A few dressed operators in place of all of T1 and T2: 8 electrons in 7 orbitals of CoH(CH)⁻ with its Co–C bond stretched to 3.65 Å

CoH(CH)⁻, bent to 120°, with its Co–C bond stretched from 1.66 to 3.65 Å. It lies in the xy plane. Bond lengths in Å: C–H4 1.09. We keep 8 electrons in 7 localized ROHF/def2-SVP orbitals of the quintet, and freeze the other 28. Filled in the mean field: 1 = σ(C–H4), 2 = sp(C). Half filled: 3 = p(C), 4 = pz(C), 5 = d(Co), 6 = d′(Co). Empty: 7 = σ*(C–H4).

H = Σ h_pq E_pq + ½ Σ (pq|rs)(E_pq E_rs − δ_qr E_ps), where E_pq = a_p†a_q + b_p†b_q, and a and b annihilate up and down electrons. Our bounds are for this finite model, defined by these rounded integrals, with h_pq = h_qp, (pq|rs) = (qp|rs) = (rs|pq) and all others zero. Repulsion integrals under 2 were replaced by their mean field. All energies are in millihartree.
h11 = −2901, h22 = −2723, h33 = −2533, h44 = −2534, h55 = −2002, h66 = −1991, h77 = −2151, h12 = −213, h13 = 4, h15 = −3, h16 = −1, h17 = −368, h23 = 9, h25 = −10, h26 = 5, h27 = −15, h37 = −3, h56 = −7, h57 = −1, h67 = 4
(11|11) = 674, (11|22) = 373, (11|33) = 447, (11|44) = 447, (11|55) = 120, (11|66) = 120, (11|77) = 619, (22|22) = 555, (22|33) = 478, (22|44) = 478, (22|55) = 167, (22|66) = 167, (22|77) = 425, (33|33) = 517, (33|44) = 465, (33|55) = 142, (33|66) = 142, (33|77) = 465, (44|44) = 517, (44|55) = 142, (44|66) = 142, (44|77) = 465, (55|55) = 935, (55|66) = 850, (55|77) = 127, (66|66) = 925, (66|77) = 127, (77|77) = 626
(12|12) = 12, (13|13) = 36, (14|14) = 36, (17|17) = 147, (23|23) = 80, (24|24) = 81, (27|27) = 39, (34|34) = 26, (37|37) = 26, (47|47) = 26, (56|56) = 40
(11|12) = 26, (11|15) = −4, (11|17) = −6, (11|25) = 5, (11|27) = 60, (11|37) = −3, (11|57) = 3, (22|12) = 6, (22|17) = 97, (22|25) = 7, (22|27) = −47, (22|37) = 4, (22|56) = 2, (33|12) = 29, (33|13) = −3, (33|17) = 95, (33|23) = −7, (33|25) = 6, (33|27) = 8, (44|12) = 29, (44|17) = 95, (44|23) = −3, (44|25) = 6, (44|27) = 8, (55|12) = −5, (55|15) = 3, (55|17) = 14, (55|25) = −10, (55|26) = −2, (55|27) = −15, (55|35) = 2, (55|56) = 4, (55|57) = −5, (55|67) = −4, (66|12) = −5, (66|15) = 3, (66|17) = 14, (66|25) = −9, (66|26) = −3, (66|27) = −15, (66|56) = 4, (66|57) = −5, (66|67) = −4, (77|12) = 20, (77|13) = 2, (77|15) = −3, (77|17) = 15, (77|25) = 6, (77|27) = 41, (77|57) = 2
(12|17) = 23, (12|27) = 14, (13|17) = −2, (13|23) = 31, (13|37) = 25, (14|24) = 31, (14|47) = 25, (17|27) = −13, (17|37) = 2, (23|27) = 3, (23|35) = 2, (23|37) = 22, (24|34) = −2, (24|45) = 2, (24|47) = 22

Can we bound the energy E of the lowest quintet to within 0.3 with a few well-chosen sums of cubic operators? The variational 2-RDM (two-electron reduced density matrix) lower bound, or bootstrap, is a semidefinite program. Its unknowns are the one- and two-body moments (expectation values), and it minimizes ⟨H⟩ under conditions that the true state meets. The moments that it finds, the minimizer, need not be those of any state. They can be taken real, and averaged over spin rotations and the changes of orbitals' signs that leave H unchanged. For an open shell, averaging over rotations makes the program smaller but the bound weaker. We start with the sum rules ⟨N⟩ = 8, ⟨E_pq N⟩ = 8⟨E_pq⟩ and ⟨S²⟩ = 6, and with ⟨O†O⟩ ≥ 0 for every O that removes two electrons (the P condition), adds two (Q) or moves one (G). The three-index conditions T1 and T2 are large, so we impose them only on a few chosen operators, such as eigenvectors of their matrices at the current minimizer. Each can give a separate inequality, or a row of a small matrix, which covers their combinations too. At each step we try further conditions, shortlist them by their results, and from that list keep the cheapest that meets the target, or else the cheapest that gains at least three quarters as much as the best.

For orbital 1, say, α1 = a1†a1, β1 = b1†b1, α1′ = 1 − α1, n1 = E11, m1 = 2 − n1, q1 = n1 − 1, S1 is its spin, and z1 and d1 project on zero and double occupation. A configuration lists the number of electrons in each orbital. The upper bound comes from a trial state, here the lowest quintet eigenvector, at −11198.218. Its main configurations, with their weights rounded down, are 2211110 98.5%, 0211112 0.77%, 1211111 0.36%, 2111111 0.16%, 2011112 0.05%, 1111112 0.05%. Numbers are computed in floating point unless they are called proved. Proved bounds are rounded outwards. Unproved energies and gains can be off by 1 in their last digit, as we round them so that they add up. Working uses the printed numbers, an expectation value given without working uses the unrounded moments, and a 0 may be a small number rounded.

Step 1. P, Q and G give −11202.735, which leaves a gap of 4.517. We show a few of the moments, rounded, in units of 10⁻⁴. We mostly pick ones that differ a lot from the trial state's, or that a test below depends on.
moment | meaning | trial state | minimizer
m2 | holes in sp(C) | 33 | 106
z1 | σ(C–H4) empty | 77 | 112
m1m2 | holes in σ(C–H4) times holes in sp(C) | 5 | 129
S1·S5 | spin correlation of σ(C–H4) and d(Co) | 4 | 42
S1·S6 | spin correlation of σ(C–H4) and d′(Co) | 4 | 46
E72 | an electron from sp(C) to σ*(C–H4) | −45 | −80
E71² | a pair from σ(C–H4) to σ*(C–H4) | −1746 | −1911
Against the trial state, the minimizer changes the terms of H that move no electrons by +4.47. Among the others, it saves most on moving an electron from sp(C) to σ*(C–H4) (−3.76), then a pair from σ(C–H4) to σ*(C–H4) (−2.42), then a pair from sp(C) to σ*(C–H4) (−1.31).

Erdahl's T1 condition is ⟨O†O + OO†⟩ ≥ 0 for any sum O of products of three annihilators. The three-body terms cancel. T2 is like T1, but for products of a creator followed by two annihilators.
We count one eigenvector for each spin multiplet, and mark the quartets with a star. T1's lowest eigenvalues are −71, −61, −57, −56, −34, −24, −21, −13, −11, −11, −10. T2's lowest eigenvalues are −91, −80, −75, −75, −74, −73, −67, −64, −63, −62, −60. The lowest eigenvector of T2 begins 0.59 a7†b7a6 − 0.31 a7†a7b6 − 0.29 a1†a6b1 + 0.28 a7†b7a5 + 0.28 b7†b7b6. These terms carry 69% of its weight, and on their own give ⟨O†O + OO†⟩ = −31.

To find the numbered tests, we scan thousands of simple three-index inequalities at the minimizer, and pick a few that it breaks, favouring short ones with a large estimated gain.

(1) This tests the amplitude for moving an electron from d(Co) to d′(Co) with the T2 operators u = b1†a1b5 and v = b1†a1b6, writing (u,v) for ⟨u†v + vu†⟩.
(u,u) = ⟨α1β1′β5 + α1′β1β5′⟩ = ⟨α1′ − α1′β1′ − α1′β5 + β1′β5⟩ = 114 − 112 − 78 + 50 = −26, which is already impossible
(v,v) = ⟨α1β1′β6 + α1′β1β6′⟩ = ⟨α1′ − α1′β1′ − α1′β6 + β1′β6⟩ = 114 − 112 − 75 + 45 = −28, which is already impossible
(u,v) = ⟨−b6†b5α1′ + b6†b5β1′⟩ = −(−3) + (−6) = −3
For O = u + v, (O,O) = −26 + (−28) + 2(−3) = −60, which is impossible. The trial state gives 36. Mixing in 60/96 ≈ 62% of the trial state would repair it, so alone it can close at most that much of the gap.

T2′ extends T2 by letting each of its two squares add its own single annihilators, on any of the same orbitals, to O. Three sets in braces give the orbitals for each of O's three factors. Eigenvectors halfway to the trial state are taken at the mean of its moments and the minimizer's.
A condition's cost is its number of Lagrange multipliers: one for an equation or inequality, and r(r + 1)/2 for each spin block with r rows, which makes 3724 for P, Q and G. Its gain is the rise in the bound when we add it and solve again.
To search for good orbitals for a type of condition, we estimate the gains of many choices, solve with up to three of the most promising, and list the best. Other candidates may just take the orbitals of a numbered test. In all we solve with 13 conditions, and list 11.
condition | cost | gain
lowest T2 eigenvector | 1 | 0.054
(1) alone | 1 | 0.023
9 lowest T1 eigenvectors as separate inequalities | 9 | 1.906
9 lowest T2 eigenvectors as separate inequalities | 9 | 1.533
18 lowest T2 eigenvectors as separate inequalities | 18 | 2.055
9 lowest T1 eigenvectors as one matrix | 45 | 2.365
9 lowest T1 eigenvectors halfway to the trial state as one matrix | 45 | 2.594
9 lowest T2 eigenvectors as one matrix | 45 | 1.787
18 lowest T1 eigenvectors as one matrix | 154 | 2.810
T2′ on the commutators [H, a_p] | 231 | 1.024
T2 on {3,4,5,6}†{1}{1,2,7} | 246 | 1.897
We keep the 9 lowest T1 eigenvectors halfway to the trial state as one matrix, and the gap falls to 1.923.

Step 2.
moment | meaning | trial state | minimizer
d7 | σ*(C–H4) doubly occupied | 88 | 115
S1·S6 | spin correlation of σ(C–H4) and d′(Co) | 4 | 34
S3·S7 | spin correlation of p(C) and σ*(C–H4) | −13 | 19
S4·S7 | spin correlation of pz(C) and σ*(C–H4) | −13 | 21
E71² | a pair from σ(C–H4) to σ*(C–H4) | −1746 | −1838

T1's lowest eigenvalues are −51, −50, −41, −34, −18, −18, −17, −15, −14, −12, −11. T2's lowest eigenvalues are −93, −92, −77, −69, −50, −49, −48, −42, −37, −34, −30.

(2) This tests the amplitude for moving an electron from σ(C–H4) to σ*(C–H4) with the T2 operators u = b7†b3a7, v = a1†a3a7 and w = b7†b1a3.
(u,u) = ⟨β3α7β7′ + β3′α7′β7⟩ = ⟨β7 + β3α7 − β3β7 − α7β7⟩ = 118 + 56 − 68 − 115 = −9, which is already impossible
(v,v) = ⟨α1′α3α7 + α1α3′α7′⟩ = ⟨1 − α1′ − α3 − α7 + α1′α3 + α1′α7 + α3α7⟩ = 10000 − 110 − 5006 − 118 + 69 + 98 + 68 = 5001
(w,w) = ⟨β1α3β7′ + β1′α3′β7⟩ = ⟨α3 − β1′α3 + β1′β7 − α3β7⟩ = 5006 − 48 + 98 − 56 = 5000
(u,v) = ⟨a3†b7†b3a1⟩ = −242
(u,w) = ⟨a7†b3†b1a3⟩ = −242
(v,w) = ⟨−a7†b7†b1a1⟩ = 919
For O = 20u + v + w, (O,O) = 400(−9) + 5001 + 5000 + 40(−242) + 40(−242) + 2(919) = −11121, which is impossible. The trial state gives 8634. So alone it can close at most 11121/19755 ≈ 56% of the gap.

We solve with 11 conditions, and list 10.
condition | cost | gain
lowest T2 eigenvector | 1 | 0.323
(2) alone | 1 | 0.185
9 lowest T1 eigenvectors as separate inequalities | 9 | 0.465
9 lowest T2 eigenvectors as separate inequalities | 9 | 0.539
9 lowest T1 eigenvectors as one matrix | 45 | 0.544
9 lowest T1 eigenvectors halfway to the trial state as one matrix | 45 | 0.538
9 lowest T2 eigenvectors as one matrix | 45 | 0.582
T1 on {1}{3,4}{1,2,7} | 65 | 0.426
9 lowest T1 eigenvectors in one matrix with those kept | 171 | 0.617
18 lowest T2 eigenvectors as one matrix | 171 | 0.807
We keep the 18 lowest T2 eigenvectors as one matrix, and the gap falls to 1.116.

Step 3.
moment | meaning | trial state | minimizer
d7 | σ*(C–H4) doubly occupied | 88 | 102
S1·S6 | spin correlation of σ(C–H4) and d′(Co) | 4 | −28
S6·S7 | spin correlation of d′(Co) and σ*(C–H4) | 7 | 46
E71 | an electron from σ(C–H4) to σ*(C–H4) | 29 | 30
E72² | a pair from sp(C) to σ*(C–H4) | −458 | −633

T1's lowest eigenvalues are −45, −21, −19, −19, −14, −13, −12, −10, −9.9, −8.9, −8.5. T2's lowest eigenvalues are −75, −53, −42, −40, −39, −27, −24, −24, −23, −22, −21. The lowest eigenvector of T2 begins 0.72 a7†b7a6 − 0.37 a7†a7b6 + 0.36 b7†b7b6 − 0.29 a6†b6a6 − 0.13 a4†a6b4. These terms carry 89% of its weight, and on their own give ⟨O†O + OO†⟩ = 292, so the small terms are what makes it negative.

(3) This tests the spins and occupations of d′(Co) and σ*(C–H4) with the T2 operators u = b7†b6a7, v = α7a6 and w = β7a6.
(u,u) = ⟨β6α7β7′ + β6′α7′β7⟩ = ⟨β7 + β6α7 − β6β7 − α7β7⟩ = 113 + 37 − 67 − 102 = −19, which is already impossible
(v,v) = ⟨α6α7 + α6′α7⟩ = ⟨α7⟩ = 113
(w,w) = ⟨α6β7 + α6′β7⟩ = ⟨β7⟩ = 113
(u,v) = ⟨−a6†b7†b6a7⟩ = 30
(u,w) = ⟨a6†b7†b6a7⟩ = −30
(v,w) = ⟨α7β7⟩ = 102
For O = 2u − v + w, (O,O) = 4(−19) + 113 + 113 − 4(30) + 4(−30) − 2(102) = −294, which is impossible. The trial state gives 106. So alone it can close at most 294/400 ≈ 74% of the gap.

condition | cost | gain
lowest T2 eigenvector | 1 | 0.219
(3) alone | 1 | 0.118
9 lowest T1 eigenvectors as separate inequalities | 9 | 0.186
9 lowest T2 eigenvectors as separate inequalities | 9 | 0.271
9 lowest T1 eigenvectors as one matrix | 45 | 0.198
9 lowest T2 eigenvectors as one matrix | 45 | 0.284
T1 on {1,6}{5,6}{1,5,7} | 130 | 0.152
18 lowest T1 eigenvectors as one matrix | 171 | 0.258
9 lowest T1 eigenvectors in one matrix with those kept | 171 | 0.240
9 lowest T2 eigenvectors in one matrix with those kept | 378 | 0.346
We keep the 9 lowest T2 eigenvectors as separate inequalities, and the gap falls to 0.845.

Step 4. The unit is now 10⁻⁵.
moment | meaning | trial state | minimizer
q5n7 | excess electrons in d(Co) times electrons in σ*(C–H4) | 0 | 143
S1·S5 | spin correlation of σ(C–H4) and d(Co) | 44 | 165
S1·S6 | spin correlation of σ(C–H4) and d′(Co) | 44 | 114
E71 | an electron from σ(C–H4) to σ*(C–H4) | 294 | 175
E35E75 | electrons from d(Co) to p(C) and from d(Co) to σ*(C–H4) | 0 | 160
Against the trial state, the minimizer changes the terms of H that move no electrons by −0.07. Among the others, it saves most on moving an electron from σ(C–H4) to σ*(C–H4) (−0.86), then a pair from sp(C) to σ*(C–H4) (−0.40).

T1's lowest eigenvalues are −177, −167, −161, −131, −120, −115, −110, −95, −84, −60, −60. T2's lowest eigenvalues are −256, −247, −240, −223, −212, −202, −188, −183, −173, −172, −168. The lowest eigenvector of T2 begins 0.37 a7†b5a5 − 0.33 a7†b7a3 + 0.21 a7†a7b3 + 0.19 b5†b7b6 + 0.19 a5†b7a6. These terms carry 36% of its weight, and on their own give ⟨O†O + OO†⟩ = 55.

(4) This tests the amplitude for moving two electrons from d(Co) to p(C) and σ*(C–H4) with the T2 operators u = b7†a5b5, v = b2†a5b5 and w = b7†b3a7.
(u,u) = ⟨α5β5β7′ + α5′β5′β7⟩ = ⟨β7 + α5β5 − α5β7 − β5β7⟩ = −25, which is already impossible
(v,v) = ⟨β2′α5β5 + β2α5′β5′⟩ = ⟨1 − β2′ − α5 − β5 + β2′α5 + β2′β5 + α5β5⟩ = 14
(w,w) = ⟨β3α7β7′ + β3′α7′β7⟩ = ⟨β7 + β3α7 − β3β7 − α7β7⟩ = 304
(u,v) = ⟨b7†b2 − b7†b2α5 − b7†b2β5⟩ = 16
(u,w) = ⟨−a7†b3†b5a5⟩ = −80
(v,w) = 0
For O = 4u − v + w, (O,O) = 16(−25) + 14 + 304 − 8(16) + 8(−80) − 2(0) = −850, which is impossible. The trial state gives 357.

We solve with 11 conditions, and list 10.
condition | cost | gain
(4) with any coefficients | 6 | 0.004
9 lowest T1 eigenvectors as separate inequalities | 9 | 0.026
9 lowest T2 eigenvectors as separate inequalities | 9 | 0.029
18 lowest T1 eigenvectors as separate inequalities | 18 | 0.031
18 lowest T2 eigenvectors as separate inequalities | 18 | 0.032
9 lowest T1 eigenvectors as one matrix | 45 | 0.037
9 lowest T2 eigenvectors as one matrix | 45 | 0.047
T1 on {1,7}{5,6}{1,4,7} | 157 | 0.020
9 lowest T1 eigenvectors in one matrix with those kept | 171 | 0.069
9 lowest T2 eigenvectors in one matrix with those kept | 666 | 0.184
We keep the 9 lowest T2 eigenvectors in one matrix with those kept, and the gap falls to 0.661.

Step 5. The unit is now 10⁻⁴.
moment | meaning | trial state | minimizer
q4 | excess electrons in pz(C) | 0 | 2
m1q4 | holes in σ(C–H4) times excess electrons in pz(C) | 0 | 11
q4n7 | excess electrons in pz(C) times electrons in σ*(C–H4) | 0 | 12
S1·S5 | spin correlation of σ(C–H4) and d(Co) | 4 | 9
E71 | an electron from σ(C–H4) to σ*(C–H4) | 29 | 23

T1's lowest eigenvalues are −7.1, −6.9, −5.4, −5.1, −5.0, −4.1, −3.8, −3.7, −3.0, −2.7, −2.5. T2's lowest eigenvalues are −12, −10, −10, −9.2, −8.8, −8.6, −8.6, −8.1, −8.1, −7.8, −7.5. The lowest eigenvector of T2 begins 0.43 a1†a5b1 + 0.24 b3†b6b1 + 0.24 a3†a6b1 − 0.22 a1†b5a1 + 0.21 b1†b5b1. These terms carry 39% of its weight, and on their own give ⟨O†O + OO†⟩ = 4.

(5) This tests a diagonal element of T1 on σ(C–H4) and pz(C), with u = a1a4b4.
(u,u) = ⟨α1α4β4 + α1′α4′β4′⟩ = ⟨α1′ − α1′α4 − α1′β4 + α4β4⟩ = 98 − 54 − 49 + 2 = −3, which is impossible. The trial state gives 0.

We solve with 11 conditions, and list 10.
condition | cost | gain
lowest T1 eigenvector | 1 | 0.012
lowest T2 eigenvector | 1 | 0.011
T1 on {1}{4}{4} | 1 | 0.002
9 lowest T1 eigenvectors as separate inequalities | 9 | 0.028
9 lowest T2 eigenvectors as separate inequalities | 9 | 0.035
9 lowest T1 eigenvectors as one matrix | 45 | 0.042
9 lowest T2 eigenvectors as one matrix | 45 | 0.043
T1 on {1,2,7}{1,2,7}{2,3,7} | 163 | 0.106
9 lowest T1 eigenvectors in one matrix with those kept | 171 | 0.087
9 lowest T2 eigenvectors in one matrix with those kept | 1035 | 0.086
We keep T1 on {1,2,7}{1,2,7}{2,3,7}, and the gap falls to 0.555.

Step 6. The unit is now 10⁻⁵.
moment | meaning | trial state | minimizer
q6n7 | excess electrons in d′(Co) times electrons in σ*(C–H4) | 0 | 58
S1·S5 | spin correlation of σ(C–H4) and d(Co) | 44 | 82
S6·S7 | spin correlation of d′(Co) and σ*(C–H4) | 67 | 20
E72² | a pair from sp(C) to σ*(C–H4) | −4580 | −5592
E72q6 | an electron from sp(C) to σ*(C–H4), times excess electrons in d′(Co) | 0 | 13

T1's lowest eigenvalues are −75, −67, −56, −52, −37, −37, −34, −33, −32, −28, −25. T2's lowest eigenvalues are −125, −115, −106, −87, −83, −81, −77, −75, −73, −70, −70. The lowest eigenvector of T2 begins 0.48 a1†a5b1 − 0.25 a1†b5a1 − 0.24 a1†b3a3 + 0.23 b1†b5b1 − 0.19 a1†a2b1. These terms carry 44% of its weight, and on their own give ⟨O†O + OO†⟩ = 61.

(6) This tests the amplitude for moving an electron from σ(C–H4) to σ*(C–H4) with the T2 operators u = b7†a6b6, v = b1†a6b6 and w = b2†a6b6.
(u,u) = ⟨α6β6β7′ + α6′β6′β7⟩ = ⟨β7 + α6β6 − α6β7 − β6β7⟩ = −17, which is already impossible
(v,v) = ⟨β1′α6β6 + β1α6′β6′⟩ = ⟨1 − β1′ − α6 − β6 + β1′α6 + β1′β6 + α6β6⟩ = 15
(w,w) = ⟨β2′α6β6 + β2α6′β6′⟩ = ⟨1 − β2′ − α6 − β6 + β2′α6 + β2′β6 + α6β6⟩ = 8
(u,v) = ⟨b7†b1 − b7†b1α6 − b7†b1β6⟩ = −6
(u,w) = ⟨b7†b2 − b7†b2α6 − b7†b2β6⟩ = −6
(v,w) = ⟨b2†b1 − b2†b1α6 − b2†b1β6⟩ = −6
For O = 3u + v + w, (O,O) = 9(−17) + 15 + 8 + 6(−6) + 6(−6) + 2(−6) = −214, which is impossible. The trial state gives 1.2.

We solve with 12 conditions, and list 10.
condition | cost | gain
(6) alone | 1 | 0.002
9 lowest T1 eigenvectors as separate inequalities | 9 | 0.014
9 lowest T2 eigenvectors as separate inequalities | 9 | 0.031
9 lowest T1 eigenvectors as one matrix | 45 | 0.019
9 lowest T1 eigenvectors halfway to the trial state as one matrix | 45 | 0.028
9 lowest T2 eigenvectors as one matrix | 45 | 0.042
9 lowest T2 eigenvectors halfway to the trial state as one matrix | 45 | 0.056
9 lowest T1 eigenvectors in one matrix with those kept | 171 | 0.029
T2 on {1,3,7}†{4}{3,5,6} | 216 | 0.011
9 lowest T2 eigenvectors in one matrix with those kept | 1035 | 0.093
We keep the 9 lowest T2 eigenvectors in one matrix with those kept, and the gap falls to 0.462.

We stop here, at our limit of six steps.

These six additions cost 2089, and fall short of the target. Leaving out each addition in turn would lose 0.120, 0.000, 0.000, 0.000, 0.127 and 0.093. For comparison, P, Q and G would leave 0.819 with all of T1 at a cost of 6958, or 0.008 with all of T2′ at a cost of 74781.

For the member of the multiplet with Sz = S, which S₊ annihilates, instead of the average over rotations, P, Q and G alone would cost 10675 and leave an energy gap of 0.000.

For the conditions that we kept, the Lagrange multipliers write H as a constant plus terms with nonnegative expectation values (a sum-of-squares certificate, too long to print). Rounding them and the trial state, checking in exact arithmetic and rounding the result outwards proves −11198.680 ≤ E ≤ −11198.217.
Evaluating the certificate in the trial state shows where the remaining gap is, rounded so as to add up: 0.002 in P, 0.091 in Q, 0.119 in G, 0.069 in step 1's addition, 0.011 in step 4's addition, 0.060 in T1 on {1,2,7}{1,2,7}{2,3,7} and 0.110 in step 6's addition. The other conditions have under 0.001 each.